Ground-state phase diagram of the Ising model on the chain

The infinite chain has a site at every integer x, and R is the distance between two sites. Each site has a spin σ = ±1, and H = Σ J σᵢσⱼ − Σ h σᵢ, counting each pair once, with couplings labelled by symmetry class.

class | R² | example | pairs per site
1 | 1 | 0 to 1 | 1
3 | 9 | 0 to 3 | 1
5 | 25 | −4 to 1 | 1

Bound the ground-state energy per site, E₀, for all real J₁, J₃, J₅ and h.

With spatial averages M = ⟨σ⟩ and C = ⟨σᵢσⱼ⟩, the energy per site is E = −hM + J₁C₁ + J₃C₃ + J₅C₅. An inequality that holds in every state of a small cluster can be averaged over all the cluster's symmetry images. That makes it a linear constraint on these moments in any configuration, periodic or not. Below, a, b, c, … are the values on a cluster's sites, in order, and brackets give the classes of their pairs. A star marks the image under reversal of all spins.

On the pair a at −4, b at 1 [in class 5], L₁ = ⟨(1−a)(1−b)⟩ = 1 − 2M + C₅ ≥ 0.
On the pair 0, 3 [in class 3], L₂ = ⟨(1−a)(1−b)⟩ = 1 − 2M + C₃ ≥ 0.
On the pair 0, 1 [in class 1], L₃ = ⟨(1−a)(1−b)⟩ = 1 − 2M + C₁ ≥ 0.
On the straight row a at 2, b at 1, c at 0, d at −1 [ab, bc, cd in class 1; da in 3], one of a = b, b = c, c = d, d ≠ a must fail. Their failure rates obey 3(1 − C₁)/2 + (1 + C₃)/2 ≥ 1, or L₄ = 2 − 3C₁ + C₃ ≥ 0.
On the straight row a at 0, b at 1, c at 2, d at −3 [ab, bc in 1; da in 3; cd in 5], one of a = b, b = c, c = d, d ≠ a must fail. Their failure rates obey 2(1 − C₁)/2 + (1 − C₅)/2 + (1 + C₃)/2 ≥ 1, or L₅ = 2 − 2C₁ + C₃ − C₅ ≥ 0.
On the straight row a at 2, b at 3, c at 0, d at −3 [ab in 1; bc, cd in 3; da in 5], one of a = b, b = c, c = d, d ≠ a must fail. Their failure rates obey (1 − C₁)/2 + 2(1 − C₃)/2 + (1 + C₅)/2 ≥ 1, or L₆ = 2 − C₁ − 2C₃ + C₅ ≥ 0.
On the straight row a at 1, b at 0, c at 3, d at −2 [ab in 1; bc, da in 3; cd in 5], one of a = b, b ≠ c, c ≠ d, d ≠ a must fail. Their failure rates obey (1 − C₁)/2 + 2(1 + C₃)/2 + (1 + C₅)/2 ≥ 1, or L₇ = 2 − C₁ + 2C₃ + C₅ ≥ 0.
On the straight row a at 1, b at −2, c at 3, d at 0 [da in 1; ab, cd in 3; bc in 5], one of a = b, b = c, c = d, d ≠ a must fail. Their failure rates obey 2(1 − C₃)/2 + (1 − C₅)/2 + (1 + C₁)/2 ≥ 1, or L₈ = 2 + C₁ − 2C₃ − C₅ ≥ 0.
On the straight row a at 2, b at −3, c at 0, d at 3 [da in 1; bc, cd in 3; ab in 5], one of a = b, b ≠ c, c ≠ d, d ≠ a must fail. Their failure rates obey (1 − C₅)/2 + 2(1 + C₃)/2 + (1 + C₁)/2 ≥ 1, or L₉ = 2 + C₁ + 2C₃ − C₅ ≥ 0.
On the straight row a at 0, b at −3, c at 2, d at 1 [cd, da in 1; ab in 3; bc in 5], one of a = b, b ≠ c, c ≠ d, d ≠ a must fail. Their failure rates obey (1 − C₃)/2 + (1 + C₅)/2 + 2(1 + C₁)/2 ≥ 1, or L₁₀ = 2 + 2C₁ − C₃ + C₅ ≥ 0.
On the straight row a at 2, b at −1, c at 0, d at 1 [bc, cd, da in 1; ab in 3], one of a = b, b ≠ c, c ≠ d, d ≠ a must fail. Their failure rates obey (1 − C₃)/2 + 3(1 + C₁)/2 ≥ 1, or L₁₁ = 2 + 3C₁ − C₃ ≥ 0.
On the straight row a at −2, b at −1, c at 0, d at 1, e at 2, f at 3, add these lines, whose means follow the arrows:
  −(ab + bc + cd + de + ef) → −5C₁
  −be − 2(ad + cf) → −5C₃
  4af → 4C₅
  bd + ce − (ac + df) → 0, in a further class 2, with R² = 4
Over 2⁶ states the least sum is −6, so L₁₂ = 6 − 5C₁ − 5C₃ + 4C₅ ≥ 0.
On the sites of L₁₂, add:
  ab + bc + cd + de + ef → 5C₁
  2(ad + cf) + be → 5C₃
  −4af → −4C₅
  bd + ce − (ac + df) → 0, in class 2
Over 2⁶ states the least sum is −6, so L₁₃ = 6 + 5C₁ + 5C₃ − 4C₅ ≥ 0.
On the sites of L₁₂, add:
  −(a + f) − 2(b + c + d + e) → −10M
  ab + bc + cd + de + ef → 5C₁
  2(ad + cf) + be → 5C₃
  −3af → −3C₅
  bd + ce − (ac + df) → 0, in class 2
Over 2⁶ states the least sum is −7, so L₁₄ = 7 − 10M + 5C₁ + 5C₃ − 3C₅ ≥ 0.

These and their starred images, with the obvious 1 − C₅ ≥ 0, enclose a polytope with 16 vertices, listed here up to reversal. As E is linear, its least value at a vertex bounds E₀ from below.

vertex | k with Lₖ = 0 | M | C₁ | C₃ | C₅ | E
I | 1, 2, 3, 4, 5, 6, 8, 12 | 1 | 1 | 1 | 1 | J₁ + J₃ + J₅ − h
II | 1, 1*, 2, 2*, 3, 3*, 7, 9, 10, 11, 13, 14, 14* | 0 | −1 | −1 | −1 | −J₁ − J₃ − J₅
III | 1, 3, 6, 8, 10, 11 | 1/3 | −1/3 | 1 | −1/3 | (3J₃ − J₁ − J₅ − h)/3
IV | 2, 3, 14 | 3/5 | 1/5 | 1/5 | 1 | (J₁ + J₃ + 5J₅ − 3h)/5
V | 2, 5, 9, 13, 14 | 1/5 | 1/5 | −3/5 | 1 | (J₁ − 3J₃ + 5J₅ − h)/5
VI | 3, 8, 11, 13, 14 | 1/5 | −3/5 | 1/5 | 1 | (J₃ + 5J₅ − 3J₁ − h)/5
VII | 2, 2*, 4, 5, 7, 9 | 0 | 1/3 | −1 | 1/3 | (J₁ − 3J₃ + J₅)/3
VIII | 1, 2, 4, 7 | 1/4 | 1/2 | −1/2 | −1/2 | (2J₁ − 2J₃ − 2J₅ − h)/4
IX | 1, 1*, 4, 7, 12 | 0 | 3/5 | −1/5 | −1 | (3J₁ − J₃ − 5J₅)/5
X | 1, 1*, 6, 10, 12 | 0 | −1/5 | 3/5 | −1 | (3J₃ − J₁ − 5J₅)/5

Periodic structures realize these:
I: σ = +1 everywhere.
II: σ = −1 only where x ≡ 0 mod 2 (2-site cell).
III: σ = −1 only where x ≡ 0 mod 3 (3-site cell).
IV: σ = −1 only where x ≡ 0 mod 5 (5-site cell).
V: σ = −1 only where x ≡ 0, 1 mod 5 (5-site cell).
VI: σ = −1 only where x ≡ 0, 2 mod 5 (5-site cell).
VII: σ = −1 only where x ≡ 0, 1, 2 mod 6 (6-site cell).
VIII: σ = −1 only where x ≡ 0, 1, 2 mod 8 (8-site cell).
IX: σ = −1 only where x ≡ 0, 1, 2, 3, 4 mod 10 (10-site cell).
X: σ = −1 only where x ≡ 0, 1, 3, 4, 7 mod 10 (10-site cell).

As all 16 are realized, the bound is always exact. A realized vertex is a ground state wherever no adjacent vertex (in brackets) is lower, for example:
VIII: 2J₁ + 6J₃ + 6J₅ ≥ 3h (I), h ≥ 6J₁ + 2J₃ + 2J₅ (II), 10J₅ + 3h ≥ 2J₁ + 6J₃ (VII), 2J₁ + 6J₃ + 5h ≥ 10J₅ (IX).
IX: 2J₁ + 6J₃ + 10J₅ ≥ 5h (I), 2J₁ + 6J₃ + 10J₅ + 5h ≥ 0 (I*), 2J₁ + J₃ ≤ 0 (II), 10J₅ ≥ 2J₁ + 6J₃ + 5h (VIII), 10J₅ + 5h ≥ 2J₁ + 6J₃ (VIII*), J₃ ≥ J₁ (X).
X: 6J₁ + 2J₃ + 10J₅ ≥ 5h (I), 6J₁ + 2J₃ + 10J₅ + 5h ≥ 0 (I*), J₁ + 2J₃ ≤ 0 (II), 6J₃ + 10J₅ ≥ 2J₁ + 5h (III), 6J₃ + 10J₅ + 5h ≥ 2J₁ (III*), J₁ ≥ J₃ (IX).

The last table starts from the box in which each moment has its own range, and admits the Lₖ by cluster size. It counts the region's vertices and those that a structure realizes. The searches whose results were kept took 0.2 s.

inequalities | vertices | realized | relative volume
none | 16 | 2 | 7.11
up to 2 sites | 9 | 3 | 1.78
up to 4 sites | 19 | 14 | 1.06
up to 6 sites | 16 | 16 | 1.00